Ground-state conditions on ⟨X⟩ for the transverse-field Ising ferromagnet on the orthorhombic lattice, J = (−1, −0.4, −0.8), h = 5

Spins 1/2 with Pauli matrices X, Y, Z sit on the infinite orthorhombic lattice (a simple cubic lattice with one coupling for each axis). Its 3D cell has one site (A), and A(1,0,0) is A shifted by (1,0,0) cells. Each cell's three bonds form three symmetry classes:
class 1, J₁ = −1: A–A(1,0,0) (making chains)
class 2, J₂ = −0.4: A–A(0,1,0) (making chains)
class 3, J₃ = −0.8: A–A(0,0,1) (making chains)
H = Σ J ZᵢZⱼ − h Σ Xᵢ counts each bond once, with h = 5. Bound x, the mean of ⟨X⟩ over the sites, from both sides, for every periodic state that has the least energy per site, e.

Bounds and ranges are rounded outwards (lower ends down, upper ends up). Widths and percentages come from the printed numbers.

Let z₁, z₂, z₃ be the means of ⟨ZZ⟩ over each class and x that of ⟨X⟩ over the sites. Then e = −z₁ − 0.4 z₂ − 0.8 z₃ − 5x. A ground state is stationary, ⟨[H, O]⟩ = 0 for any local O. It is also stable, ⟨P†[H, P]⟩ ≥ 0, as no local operator P can lower its energy (Bratteli–Kishimoto–Robinson). Both conditions are linear in the state, so they survive averaging over symmetries.

Call A site 0 and its neighbours A(1,0,0), A(−1,0,0), A(0,1,0), A(0,−1,0), A(0,0,1), A(0,0,−1) sites 1 to 6. Then
  [H, Z₀]/2i = 5Y₀
  [H, Y₀]/2i = −5Z₀ + X₀Z₁ + X₀Z₂ + 0.4 X₀Z₃ + 0.4 X₀Z₄ + 0.8 X₀Z₅ + 0.8 X₀Z₆
For P = aZ₀ + ibY₀, stability reads a²(5x) + 2ab(5) + b²(5x + 2z₁ + 0.8 z₂ + 1.6 z₃) ≥ 0 for all real a and b. So x > 0 and, since |⟨ZZ⟩| ≤ 1, the determinant gives 5x² + 4.4 x ≥ 5. That alone proves x ≥ 0.652.
Stationarity of Y₀Z₁, with equivalent strings merged, is
  x + 5⟨Y₀Y₁⟩ − 5z₁ + ⟨X₀Z₁Z₂⟩ + 0.8 ⟨X₀Z₁Z₃⟩ + 1.6 ⟨X₀Z₁Z₅⟩ = 0.

Any state bounds e from above. These repeat a unit along the given cell vectors, perhaps with commuting or disjoint gates on top, so that interval arithmetic can evaluate them on the infinite lattice.
optimized unit | repeated by | e ≤
one unentangled spin | (1,0,0) (0,1,0) (0,0,1) | −5 + 10⁻⁶
one spin with 3 commuting gates exp(−iθSᶻSᶻ), one a bond, in local axes | (1,0,0) (0,1,0) (0,0,1) | −5.0880
one 16-site cluster | (2,−1,2) (1,2,0) (1,−1,−2) | −5.0628
one 15-site cluster joined by three 4-site and one 3-site gate | (2,−1,0) (1,2,0) (0,0,3) | −5.0843

The matrix ⟨P†Q⟩ over any list of operators is positive semidefinite in every state. A ground state averaged over symmetries keeps its energy, so entries can be equated under translations and 8 point operations, and many vanish or coincide by spin symmetries and time reversal. Optimizing over the remaining entries, or moments, is a semidefinite program, whose dual certificate is verified in interval arithmetic. The list is centred on A, with 1 included, and reach is the sum of an operator's sites' distances from the centre, in bonds. This positivity uses X, Y, Z to reach 2 (75); H's own bond strings to reach 3 (36); other Pauli strings on bonds to reach 1 (48). Stability uses X, Y, Z to reach 2 (75); bond strings to reach 1 (54). The equations come from those short products O of two listed operators whose commutator needs no new moment. Each row minimizes and maximizes x, and also e where no trial energy is assumed.
row | constraints | moments | equations | x | width, of the possible 2 | e | seconds for x
1 | positivity, and e at most the unentangled state's | 427 | 0 | 0.879 to 1.000 | 6.1% | ≥ −5.0976 | 0.4
2 | positivity, and e at most the best trial state's | 427 | 0 | 0.954 to 0.990 | 1.8% | ≥ −5.0976 | 0.5
3 | positivity and stationarity, with no trial state | 427 | 9 | −0.982 to 0.982 | 98% | −5.0976 to 5.0976 | 0.3
4 | row 3, and stability for P on one site | 427 | 9 | 0.927 to 0.982 | 2.8% | −5.0976 to −5.0021 | 0.5
5 | row 3, and stability for sums of one-site operators | 532 | 34 | 0.972 to 0.981 | 0.45% | −5.0957 to −5.0862 | 0.8
6 | row 5, with bond strings in those sums | 1376 | 169 | 0.976 to 0.981 | 0.25% | −5.0955 to −5.0925 | 4
7 | row 6 without stationarity | 1376 | 0 | 0.970 to 0.982 | 0.60% | −5.0973 to −5.0920 | 4
8 | row 6, and e at most the best trial state's | 1376 | 169 | 0.976 to 0.981 | 0.25% | ≥ −5.0955 | 4
9 | row 8 with longer lists | 2663 | 169 | 0.976 to 0.981 | 0.25% | ≥ −5.0954 | 29

Row 9 takes products of spins two steps apart to reach 2 (297) for positivity. The trial energy alone (row 2) leaves a window of 0.036, stability and stationarity alone (row 6) leave 0.005, and together (row 8) they leave 0.005. With no wavefunction at all, the conditions prove e ≤ −5.0925, which beats every trial state here.

The rows' certificates aren't printed. Row 9 gives the best lower bound on e, and row 6 the best upper one. So −5.0954 ≤ e ≤ −5.0925, which is 0.0925 to 0.0954 below the unentangled state's −5. Quantum Monte Carlo on 1000 sites at temperature 1/10 gives an uncertified −5.0939 ± 0.0013.
The result is 0.976 ≤ x ≤ 0.981, from row 6. The unentangled state has 1.000, which is ruled out, and the best trial state has 0.983, which is ruled out. Row 8 also bounds other symmetry-averaged means:
mean | proved range
z₁ | 0.105 to 0.115
z₂ | 0.042 to 0.055
z₃ | 0.085 to 0.096
ZZ on A–A(1,1,0) (2 steps apart) | 0.009 to 0.027
ZZ on A–A(1,0,1) (2 steps apart) | 0.023 to 0.038
ZZ on A–A(1,1,1) (3 steps apart) | −0.003 to 0.022

At other fields, row 6 needs no trial state to give:
h | x | e | width of e's range, relative to its lower end
2 | 0.465 to 0.879 | −2.6649 to −2.1979 | 18%
3 | 0.713 to 0.941 | −3.2705 to −3.1502 | 3.7%
4 | 0.928 to 0.968 | −4.1295 to −4.1155 | 0.34%
6 | 0.985 to 0.987 | −6.0777 to −6.0766 | 0.018%
7 | 0.989 to 0.991 | −7.0659 to −7.0653 | 0.0085%
9 | 0.994 to 0.995 | −9.0507 to −9.0505 | 0.0022%